Zero-point energy of CsOH with the exact kinetic energy

In CsOH, let ρ₁ and ρ₂ be the vectors from the central O to Cs and H, in units of 2.42 and 0.958 Å, and θ the angle between them. Put uᵢ = 1/|ρᵢ|, zᵢ = 1 − uᵢ and d = cos θ + 1. With the commonest isotopes and the centre of mass removed, in cm⁻¹,

H = −0.02166∇₁² − 18.23∇₂² − (0.4242∇₁ + 1.072∇₂)² + V₁ + V₂ + (0.02166u₁² + 18.23u₂²)(140d − 12d²) + W,
V₁ = 185000z₁² − 506000z₁³ + 2×10⁸ z₁⁶,
V₂ = 192000z₂² − 40000z₂³ + 20000z₂⁶,
W = 6700z₁z₂.

The potential was fitted to B3LYP/def2-TZVPP gradients near equilibrium, except for the sixth powers, which were added to keep each Vᵢ above most of its quadratic term. The rounded numbers define H. Bound the lowest of its levels E₀ ≤ E₁ ≤ … with zero angular momentum. All claims are about this model, not about experiment.

Bounds, including any figure marked "at least", are rounded outwards (lower ones down, upper ones up), and the coefficients of inequalities in the safe direction. Gaps and percentages come from the printed bounds.

Three steps lead to a solvable operator below H. The term with the sum of gradients is the central O atom's kinetic energy, which is nonnegative and is dropped. By Sturm's theorem V₁ ≥ 152000z₁² and V₂ ≥ 168000z₂². And completing squares, 6700z₁z₂ ≥ −17600z₁² − 638z₂².

At zero angular momentum ψ depends only on the lengths ρᵢ and on c = cos θ, and on ρ₁ρ₂ψ each −∇ᵢ² acts as −∂²/∂ρᵢ² + uᵢ²L², with L² = −∂_c(1 − c²)∂_c. What is left therefore separates, since both bonds see the same angular operator L² + 140d − 12d². Its lowest levels λ are at least 16.14 and 48.06, as found in Legendre polynomials with the potential among high degrees replaced by its minimum.

Each bond is then a Kratzer problem k(−∂²/∂ρ² + λu²) + Dz², with levels D(1 − g/n²) for g = D/k and n = v + ½ + √(g + λ + ¼), v = 0, 1, …. For O–Cs, k = 0.02166 and D = 152000 − 17600 = 134400, so g ≈ 6204990 and the lowest has n − √g ≈ 0.503290 and an energy of at least 54.29. For O–H, k = 18.23 and D = 168000 − 638 = 167362, so g ≈ 9180.58 and the lowest has n − √g ≈ 0.585491 and an energy of at least 2026.77. Adding the two bonds' energies at the same λ, for quanta (v₁, v₂, angular), gives E₀ ≥ 2081.06 from (0, 0, 0), E₁ ≥ 2188.84 from (1, 0, 0), E₂ ≥ 2296.49 from (2, 0, 0) and E₃ ≥ 2404.01 from (3, 0, 0) (100 ms).

That bound on E₀ is 328 under the best upper bound below, or 14% of E₀. In the best trial state below (uncertified), the central atom's kinetic energy accounts for 151 of it, the lowered stretching curves for 133 and the cross terms for 12; the other 32 is gained by relaxing the state.

Temple's inequality needs a bound on E₁ above E₀ ≈ 2409.4, and 2188.84 is below it. Call the separable operator H₀. The levels of H₀ + t(H − H₀) rise with t, so a lower bound at one t holds at all larger t, and for H. If at some t a level's Ritz value is under the known bound on the next, Lehmann's method bounds that level and all lower ones from below. Starting from the separable state (5, 0, 0), with 520 functions (25 s):

t | known | Ritz value of the level beneath, at this t | new bounds
0.04 | E₅ ≥ 2618.66 | 2597.8 | E₄ ≥ 2597.7
0.1 | E₄ ≥ 2597.7 | 2565.0 | E₃ ≥ 2565
0.22 | E₃ ≥ 2565 | 2538.7 | E₂ ≥ 2538.6
0.5 | E₂ ≥ 2538.6 | 2518.6 | E₁ ≥ 2518.6

Now take ρ₁^960.1 exp(−958ρ₁) ρ₂^100.3 exp(−100ρ₂) (1 − cos θ)^16 times a polynomial in ρ₁, ρ₂ and cos θ. All integrals are rational multiples of its norm (3.3 s). The Ritz energy ε is an upper bound, and with E₁ ≥ 2518.6 and the variance σ², Temple's lower bound is ε − σ²/(2518.6 − ε), provided that the denominator is positive.

degree | functions | ε | σ² | Temple's bound | gap/E₀
0 | 1 | 2417 | 23540 | 2185 | 9.6%
2 | 10 | 2410 | 1427 | 2396 | 0.58%
4 | 35 | 2409.45 | 40.49 | 2409.07 | 0.016%
6 | 84 | 2409.4394 | 0.5416 | 2409.4344 | 0.00021%
8 | 165 | 2409.43931 | 0.01419 | 2409.43917 | 5.8×10⁻⁶%
10 | 286 | 2409.43930 | 0.001104 | 2409.43928 | 8.3×10⁻⁷%

So 2409.43928 ≤ E₀ ≤ 2409.43930 for CsOH. The harmonic frequencies of this H are 3857.3, 375.9, 323.6 and 323.6, and half their sum, 2440.2, is too high by at least 30. The best state has ⟨z₁⟩ = 0.00290, ⟨z₂⟩ = 0.0131 and ⟨d⟩ = 0.064, uncertified.

Gaps and ratios use the printed bounds unless stated. Intermediate decimals and uncertified values are each rounded from full precision, but the half sum and the gain from relaxing use the printed ones. The final lower bound is the row of degree 10.